How much charge puts NaHe¹²⁺'s 3dδ level at −625/72?

An electron in ℝ³ has H = −½Δ − λ(11/r_A + 2/r_B) in atomic units, with A and B fixed 1.2 apart. 3dδ is the lowest level with axial angular momentum 2. We enclose the coupling λ at which its energy is −625/72.

Bounds are rounded outwards (lower ones down, upper ones up), and the denominator ⟨P·WP⟩ is rounded down. Gaps come from the printed bounds.

Put ξ = (r_A+r_B)/1.2, η = (r_B−r_A)/1.2 and ψ = (x+iy)²e^(−2.5ξ)P(ξ,η), with AB along z. Times 2r_Ar_B, the equation becomes LP = λWP, with W = 15.6ξ + 10.8η ≥ 4.8 and
LP = −(ξ²−1)(P_ξξ − 5P_ξ) − 6ξ(P_ξ − 2.5P) − (1−η²)(P_ηη − 6.25P) + 6ηP_η.
L is symmetric for the weight [(ξ²−1)(1−η²)]²e^(−5ξ), under which ξ and η are independent, with ⟨ξ⟩ = 73/43, ⟨ξ²⟩ = 653/215, ⟨η²⟩ = 1/7, ⟨η⁴⟩ = 1/21, ⟨η⁶⟩ = 5/231, ⟨η⁸⟩ = 5/429, ⟨η¹⁰⟩ = 1/143 and ⟨η¹²⟩ = 1/221.

λ is the lowest eigenvalue of this problem, and Temple's bound needs a floor ρ under the second. The values of 1/λ are the eigenvalues of the attraction relative to −½Δ + 625/72. For one charge Z they are (6/25)Z times 1/3 (once), 1/4, 1/5, …, from hydrogen's levels at m = 2. By Weyl's inequality, the sum's second is at most A's second plus B's first. So 1/λ₂ ≤ (66/25)(1/4) + (12/25)(1/3), and ρ = 50/41 will do. Adding the two top ones already gives λ ≥ 25/26.

L acts as
L(1) = 6.25 + 15ξ − 6.25η²,
L(η) = 12.25η + 15ξη − 6.25η³,
L(η²) = −2 + 20.25η² + 15ξη² − 6.25η⁴,
L(η³) = −6η + 30.25η³ + 15ξη³ − 6.25η⁵,
L(η⁴) = −12η² + 42.25η⁴ + 15ξη⁴ − 6.25η⁶,
so P = 3 + 6η + 7η² + 5η³ + 2η⁴ has LP = 4.75 + 45ξ + 43.5η + 90ξη + 99η² + 105ξη² + 113.75η³ + 75ξη³ + 40.75η⁴ + 30ξη⁴ − 31.25η⁵ − 12.5η⁶ and WP = 46.8ξ + 32.4η + 93.6ξη + 64.8η² + 109.2ξη² + 75.6η³ + 78ξη³ + 54η⁴ + 31.2ξη⁴ + 21.6η⁵.
Then ⟨P·LP⟩/⟨P·WP⟩ ≈ 886.748/856.333, the mean, is between 1.0355 and 1.0356, so λ ≤ 1.0356. The residual f = LP − 1.04WP is
4.75 − 3.672ξ + 9.804η − 7.344ξη + 31.608η² − 8.568ξη² + 35.126η³ − 6.12ξη³ − 15.41η⁴ − 2.448ξη⁴ − 53.714η⁵ − 12.5η⁶.
Averaged over η, f² is about 106.00 − 128.45ξ + 40.598ξ², and its exact coefficients give ⟨f²⟩ ≤ 11.3. The variance is at most ⟨f²/W⟩/⟨P·WP⟩, and W ≥ 4.8 puts that under 11.3/(4.8×856.333) ≤ 0.00275. Temple's bound, mean − variance/(ρ − mean), is λ ≥ 1.0355 − 0.00275/(50/41 − 1.0356) ≥ 1.020.

Goerisch's device recovers what W ≥ 4.8 wastes: for any polynomial w, ⟨f²/W⟩ ≤ 2⟨fw⟩ − ⟨Ww²⟩ + ⟨(f−Ww)²⟩/4.8. From 2.36 at w = 0, the best w of degrees (0,1) in ξ and η gives 2.02 (λ ≥ 1.0226), (1,2) gives 1.13 (λ ≥ 1.0283), (1,4) gives 0.511 (λ ≥ 1.0322), (2,6) gives 0.360 (λ ≥ 1.0332) and (4,8) gives 0.352 (λ ≥ 1.0332).

At w = 0, dropping any term but the 3 from 3 + 6η + 7η² + 5η³ + 2η⁴ leaves only λ ≤ 1.12 without 6η, [0.08, 1.08] without 7η², [0.75, 1.05] without 5η³ and [1.002, 1.037] without 2η⁴.

Lehmann's method maximizes Temple's bound over all P of given degrees in ξ and η, still with ρ = 50/41. The small w has the same degrees as P, and the large w, which the gap refers to, one more in ξ and two more in η. Each row raises whichever degree turns out to help more.
degrees | λ ≥ (small w) | λ ≥ (large w) | λ ≤ | gap/λ | time
(0,0) | none | 0.439 | 1.164 | 70% | 1 ms
(0,1) | 0.745 | 0.978 | 1.067 | 8.6% | 2 ms
(0,2) | 0.980 | 1.021 | 1.041 | 1.9% | 3 ms
(0,3) | 1.0191 | 1.0312 | 1.0359 | 0.45% | 4 ms
(0,4) | 1.0271 | 1.0335 | 1.0354 | 0.18% | 6 ms
(1,4) | 1.03373 | 1.03448 | 1.03484 | 0.035% | 20 ms
(1,5) | 1.034518 | 1.034734 | 1.034807 | 0.0071% | 20 ms
(2,5) | 1.034718 | 1.034774 | 1.034799 | 0.0024% | 60 ms
(2,6) | 1.0347788 | 1.0347922 | 1.0347968 | 0.00044% | 80 ms

By scaling, charges 11 and 2 at the distance 1.2λ have the energy (−625/72)/λ². By the virial theorem, distance times energy falls as they part, so NaHe¹²⁺ at 1.2 has 3dδ above (−625/72)/1.034792 ≥ −8.389.